Ground-state bootstrap of coupled anharmonic modes

On the whole of ℝ², with ħ = 1, H = ½(p_x² + p_y²) + V and
  V = −0.5x² + 0.5x⁴ + y⁴ + 0.25x²y² − 0.1xy³.
Bound the ground energy E₀ on both sides.

Bounds, including derived ones, are rounded outwards (lower ones down, upper ones up). Widths, growth factors and percentages come from the printed numbers, and keep two significant digits.

The ground state is invariant under (x, y) → (−x, −y). The partial derivatives of V are
  V_x = 2x³ + 0.5xy² − 0.1y³ − x
  V_y = 0.5x²y − 0.3xy² + 4y³
Stationarity, ⟨[H, O]⟩ = 0, gives
  O = xp_x: ⟨p_x²⟩ = 2⟨x⁴⟩ + 0.5⟨x²y²⟩ − 0.1⟨xy³⟩ − ⟨x²⟩
  O = yp_y: ⟨p_y²⟩ = 0.5⟨x²y²⟩ − 0.3⟨xy³⟩ + 4⟨y⁴⟩
  O = xp_y − yp_x: −1.5⟨x³y⟩ − 0.3⟨x²y²⟩ + 3.5⟨xy³⟩ + 0.1⟨y⁴⟩ + ⟨xy⟩ = 0
So E₀ = ⟨ε⟩, with ε = 1.5x⁴ + 0.75x²y² − 0.3xy³ + 3y⁴ − x².

Every state has ⟨O†O⟩ ≥ 0, and the ground state also has ⟨O†[H, O]⟩ ≥ 0, as O cannot lower its energy. For O = ∂_x + W, with a polynomial W, these are ⟨P⟩ ≥ 0 and ⟨N⟩ ≥ 0, where
  P = xV_x + W² − W_x, N = ½V_xx − 2WV_x + 0.5|∇W|², and likewise in the other variables.

From below:
  O = ∂_x + 0.7x: P₁ = 2x⁴ + 0.5x²y² − 0.1xy³ − 0.51x² − 0.7
  O = ∂_y + 1.3y: P₂ = 0.5x²y² − 0.3xy³ + 4y⁴ + 1.69y² − 1.3
  ε − 0.5P₁ − 0.5P₂ = 0.5x⁴ + 0.25x²y² − 0.1xy³ + y⁴ − 0.745x² − 0.845y² + 1
This equals 0.58 + vᵀGv, where the positive pivots of G's Gaussian elimination show that it is a sum of squares:
  v = (y², xy, x², 1), G = [1, −0.05, 0.1, −0.4225; −0.05, 0.05, 0, 0; 0.1, 0, 0.5, −0.3725; −0.4225, 0, −0.3725, 0.42], pivots ≈ 1.0, 0.048, 0.49, 0.012
Hence E₀ ≥ 0.58.

From above:
  O = ∂_x + 2.2x: N₃ = −8.8x⁴ − 2.2x²y² + 0.44xy³ + 7.4x² + 0.25y² + 1.92
  O = ∂_y + 2.6y: N₄ = −2.6x²y² + 1.56xy³ − 20.8y⁴ + 0.25x² − 0.3xy + 6y² + 3.38
  −ε − 0.2N₃ − 0.2N₄ = 0.26x⁴ + 0.21x²y² − 0.1xy³ + 1.16y⁴ − 0.53x² + 0.06xy − 1.25y² − 1.06
This equals −1.6 + vᵀGv:
  v = (y², xy, x², 1), G = [1.16, −0.05, 0.1, −0.625; −0.05, 0.01, 0, 0.03; 0.1, 0, 0.26, −0.265; −0.625, 0.03, −0.265, 0.54], pivots ≈ 1.2, 0.0078, 0.25, 0.020
Hence E₀ ≤ 1.6.

Give weight 1 to x and y and weight 2 to each momentum. Both conditions, for all O up to a total weight, and stationarity, for products of two such O, form a semidefinite program in the moments. Its least and greatest ⟨H⟩ bound E₀, and its duals are checked exactly. The width between the bounds is relative to the zero-point energy, E₀ − min V ≈ 1.15.

constraints | free moments | lower | upper | width | seconds
⟨V⟩ with position moments only | 8 | −0.1251 | none | — | 0.02
weight 2, without ⟨O†[H, O]⟩ ≥ 0 | 7 | 0.611 | none | — | 0.02
weight 2 (8 operators) | 7 | 0.611 | 1.563 | 0.83 | 0.03
weight 3 (16 operators) | 15 | 1.0218 | 1.092 | 0.061 | 0.06
weight 4 (30 operators) | 24 | 1.027580 | 1.0292 | 0.0014 | 0.1
weight 5 (50 operators) | 39 | 1.02761367 | 1.0276177 | 3.5×10⁻⁶ | 0.5
weight 6 (80 operators) | 55 | 1.02761378 | 1.02761383 | 4.3×10⁻⁸ | 2

Trial states give E₀ ≤ 1.02822 (Hartree product) and E₀ ≤ 1.02761380 (44 oscillator states a variable). The bootstrap's upper bound passes the first at weight 5.

With constraints left out at weight 4, each bound's distance from the opposite end of the best interval, [1.02761378, 1.02761380], grows by the factor in brackets:

restriction | lower | upper
momenta appear in no product | 1.016 (×340) | 1.562 (×340)
no product of two momenta | 1.02732 (×8.7) | 1.0293 (×1.1)
no O above weight 2 mixes variables | 1.0253 (×68) | 1.043 (×9.7)
⟨O†O⟩ only without momenta | 0.673 (×10000) | 1.174 (×92)
⟨O†O⟩ only to weight 3 | 1.0219 (×170) | 1.056 (×18)

The same constraints bound other means. The further columns are uncertified.

mean of | certified at weight 4 | a loose optimum at weight 2, without ⟨O†[H, O]⟩ ≥ 0 | Hartree product state
x² | [0.4323, 0.4363] | 0.6794 | 0.44
y² | [0.27971, 0.28050] | 0.37 | 0.28
xy | [0.00547, 0.00618] | 0.0090 | 0 within 10⁻⁴
x⁴ | [0.4890, 0.4910] | 0.4616 | 0.49
p_x² | [0.6043, 0.6057] | 0.37 | 0.60

The loose optimum has ⟨x⁴⟩/⟨x²⟩² = 1.00, as if |x| took a single value, while the true ratio is in [2.568, 2.628]. The covariance of x and y is in [0.00547, 0.00618], so they are correlated. A Gaussian with variances 0.4 and 0.27 gives E₀ ≤ 1.0612, above the best upper bound by 2.9% of the zero-point energy.